When does the well e^(−r) + e^(−3r) first bind in the s wave? Pointwise and averaged bounds

Take H = −∇² − g v(r) (ħ = 1, mass ½) in the continuum in three dimensions, with v(r) = e^(−r) + e^(−3r). Bound states with ℓ = 0 appear at g = g₁, g₂, …. Write the radial function at zero energy as f/r, and bound g₁ by iterating from f₀ = 1. Compare the start 1 − e^(−r), and the case of v multiplied by e^(−r).

Bounds are rounded outwards (lower ones down, upper ones up), and Temple's parameter ρ is rounded down. Errors and gaps come from the printed numbers.

Let h = Gf be the bounded solution of −h″ = v f with h(0) = 0. G has a positive kernel and eigenvalues 1/gⱼ, so g₁ lies between the extremes of f/Gf for any positive f (Collatz–Wielandt). Put fₙ₊₁ = Gfₙ.

v f₀ = e^(−r) + e^(−3r)
f₁ = 10/9 − e^(−r) − e^(−3r)/9
f₀/f₁ has its minimum 1/(10/9) = 9/10 = 0.9 at r = ∞, and diverges at r = 0. Indeed f₀ − (9/10)f₁ = z(9 + z²)/10 ≥ 0, with z = e^(−r).
v f₁ = 10e^(−r)/9 − e^(−2r) + 10e^(−3r)/9 − 10e^(−4r)/9 − e^(−6r)/9
f₂ = 197/216 − 10e^(−r)/9 + e^(−2r)/4 − 10e^(−3r)/81 + 5e^(−4r)/72 + e^(−6r)/324
f₁/f₂ has its minimum (10/9)/(197/216) = 240/197 ≈ 1.2183 at r = ∞, and has its maximum, from the slopes, (4/3)/(37/54) = 72/37 ≈ 1.9459 at r = 0. Indeed f₁ − (240/197)f₂ = z(1 − z)(1881 + 261z + 470z² + 20z³ + 20z⁴)/5319 ≥ 0, with z = e^(−r).
v f₂ = 197e^(−r)/216 − 10e^(−2r)/9 + 251e^(−3r)/216 − 100e^(−4r)/81 + 23e^(−5r)/72 − 10e^(−6r)/81 + 47e^(−7r)/648 + e^(−9r)/324
f₃ = 22410379/32148900 − 197e^(−r)/216 + 5e^(−2r)/18 − 251e^(−3r)/1944 + 25e^(−4r)/324 − 23e^(−5r)/1800 + 5e^(−6r)/1458 − 47e^(−7r)/31752 − e^(−9r)/26244
f₂/f₃ has its minimum (197/216)/(22410379/32148900) = 58641975/44820758 ≈ 1.3084 at r = ∞, and has its maximum, from the slopes, (37/54)/(12482/25515) = 34965/24964 ≈ 1.4006 at r = 0. Then f₄ is found in the same way, but not written out.

G is symmetric, so aᵢ₊ⱼ = ∫₀^∞ v fᵢ fⱼ dr depends only on i + j, and each aₖ/aₖ₊₁ is a Rayleigh quotient above g₁.
a₀ = 1 + 1/3 = 4/3 ≈ 1.333333
a₁ = 10/9 − 1/2 + 10/27 − 5/18 − 1/54 = 37/54 ≈ 0.6851852, a₀/a₁ = 72/37 ≈ 1.945946
a₂ = 197/216 − 5/9 + 251/648 − 25/81 + 23/360 − 5/243 + 47/4536 + 1/2916 = 12482/25515 ≈ 0.4892024, a₁/a₂ = 34965/24964 ≈ 1.400617
a₃ = 533521/1469664 ≈ 0.3630224, a₂/a₃ = 3594816/2667605 ≈ 1.347582
a₄ ≈ 0.2711982, a₃/a₄ ≈ 1.338587

Temple's inequality needs a number ρ ≤ g₂. Here Tr G = ∫ r v dr = 10/9 ≈ 1.1111, so g₁ ≤ a₁/a₂ ≤ 1.401 gives g₂ ≥ 1/(10/9 − 1/1.401) ≥ 2.51. With ρ = 2.51, g₁ ≥ (ρaₖ₊₁ − aₖ)/(ρaₖ₊₂ − aₖ₊₁) if the numerator is positive, and k = 0 gives about 0.386481/0.542713. The row for fₙ gives the extremes of fₙ₋₁/fₙ, and then Temple's lower and Rayleigh's upper bound from the unrounded moments up to a₂ₙ, each pair with its relative gap.

iterate | least ratio | greatest | gap/g₁ | Temple | Rayleigh | gap/g₁
f₁ | 0.90 | none | open | 0.71 | 1.401 | 52%
f₂ | 1.21 | 1.95 | 55% | 1.3283 | 1.3386 | 0.77%
f₃ | 1.308 | 1.401 | 7.0% | 1.33612 | 1.336516 | 0.030%
f₄ | 1.3302 | 1.348 | 1.3% | 1.336414 | 1.3364307 | 0.0012%

A validated node count gives 1.33642698 < g₁ < 1.33642699, and g₂ ≈ 6.522. Measured from the middle of that interval, the last step divided the least ratio's error by 4.6 and Rayleigh's by 24. Knowing g₂ ≥ 6.52 would raise Temple's bound at f₂ to 1.33626, and cut its error from 0.61% to 0.012%.

Starting instead from f₀ = 1 − e^(−r):
v f₀ = e^(−r) − e^(−2r) + e^(−3r) − e^(−4r)
f₁ = 115/144 − e^(−r) + e^(−2r)/4 − e^(−3r)/9 + e^(−4r)/16
f₀/f₁ has its minimum 1/(115/144) = 144/115 ≈ 1.2522 at r = ∞, and has its maximum, from the slopes, 1/(7/12) = 12/7 ≈ 1.7143 at r = 0. Indeed f₀ − (144/115)f₁ = z(1 − z)(29 − 7z + 9z²)/115 ≥ 0, with z = e^(−r).
v f₁ = 115e^(−r)/144 − e^(−2r) + 151e^(−3r)/144 − 10e^(−4r)/9 + 5e^(−5r)/16 − e^(−6r)/9 + e^(−7r)/16
f₂ = 32089/52920 − 115e^(−r)/144 + e^(−2r)/4 − 151e^(−3r)/1296 + 5e^(−4r)/72 − e^(−5r)/80 + e^(−6r)/324 − e^(−7r)/784
f₁/f₂ has its minimum (115/144)/(32089/52920) = 84525/64178 ≈ 1.3170 at r = ∞, and has its maximum, from the slopes, (7/12)/(80/189) = 441/320 ≈ 1.3781 at r = 0. Indeed f₁ − (84525/64178)f₂ = z(1 − z)(1436229 − 761247z + 412634z² − 390310z³ + 66125z⁴ − 46575z⁵)/27724896 ≥ 0, with z = e^(−r).
a₀ = 1 − 1 + 2/3 − 1/2 + 1/5 = 11/30 ≈ 0.3666667
a₁ = 115/144 − 259/288 + 295/432 − 311/576 + 41/144 − 61/864 + 25/1008 − 1/128 = 6613/24192 ≈ 0.2733548, a₀/a₁ = 44352/33065 ≈ 1.341358
a₂ = 1835711/8981280 ≈ 0.2043930, a₁/a₂ = 577665/431932 ≈ 1.337398
So a₁/a₂ gives g₁ ≤ 1.33740, an error of 0.073% instead of 4.8%, and f₁/f₂ lies between 1.317 and 1.379, a gap of 4.6% instead of 55%.

For v multiplied by e^(−r), from f₀ = 1:
v f₀ = e^(−2r) + e^(−4r)
f₁ = 5/16 − e^(−2r)/4 − e^(−4r)/16
f₀/f₁ has its minimum 1/(5/16) = 16/5 = 3.2 at r = ∞, and diverges at r = 0. Indeed f₀ − (16/5)f₁ = z²(4 + z²)/5 ≥ 0, with z = e^(−r).
v f₁ = 5e^(−2r)/16 + e^(−4r)/16 − 5e^(−6r)/16 − e^(−8r)/16
f₂ = 667/9216 − 5e^(−2r)/64 − e^(−4r)/256 + 5e^(−6r)/576 + e^(−8r)/1024
f₁/f₂ has its minimum (5/16)/(667/9216) = 2880/667 ≈ 4.3178 at r = ∞, and has its maximum, from the slopes, (3/4)/(43/384) = 288/43 ≈ 6.6977 at r = 0. Indeed f₁ − (2880/667)f₂ = z²(1 − z²)(932 + 445z² + 45z⁴)/10672 ≥ 0, with z = e^(−r).
a₀ = 1/2 + 1/4 = 3/4 = 0.75
a₁ = 5/32 + 1/64 − 5/96 − 1/128 = 43/384 ≈ 0.1119792, a₀/a₁ = 288/43 ≈ 6.697674
a₂ = 667/18432 − 53/36864 − 7/512 + 11/18432 + 89/92160 + 1/12288 = 349/15360 ≈ 0.02272135, a₁/a₂ = 1720/349 ≈ 4.928367
a₃ = 236533/49545216 ≈ 0.004774084, a₂/a₃ = 5628672/1182665 ≈ 4.759312
a₄ ≈ 0.001009084, a₃/a₄ = 5676792/1199887 ≈ 4.731106
Tr G = 5/16 = 0.3125 and g₁ ≤ a₁/a₂ ≤ 4.929 allow ρ = 9.12. Temple's quotient at f₂ is about 0.0208183/0.00442876, so the moments give 4.700 ≤ g₁ ≤ 4.7312, while f₁/f₂ lies between 4.31 and 6.70. These gaps are 0.66% and 51% of the node count's g₁ ≈ 4.724.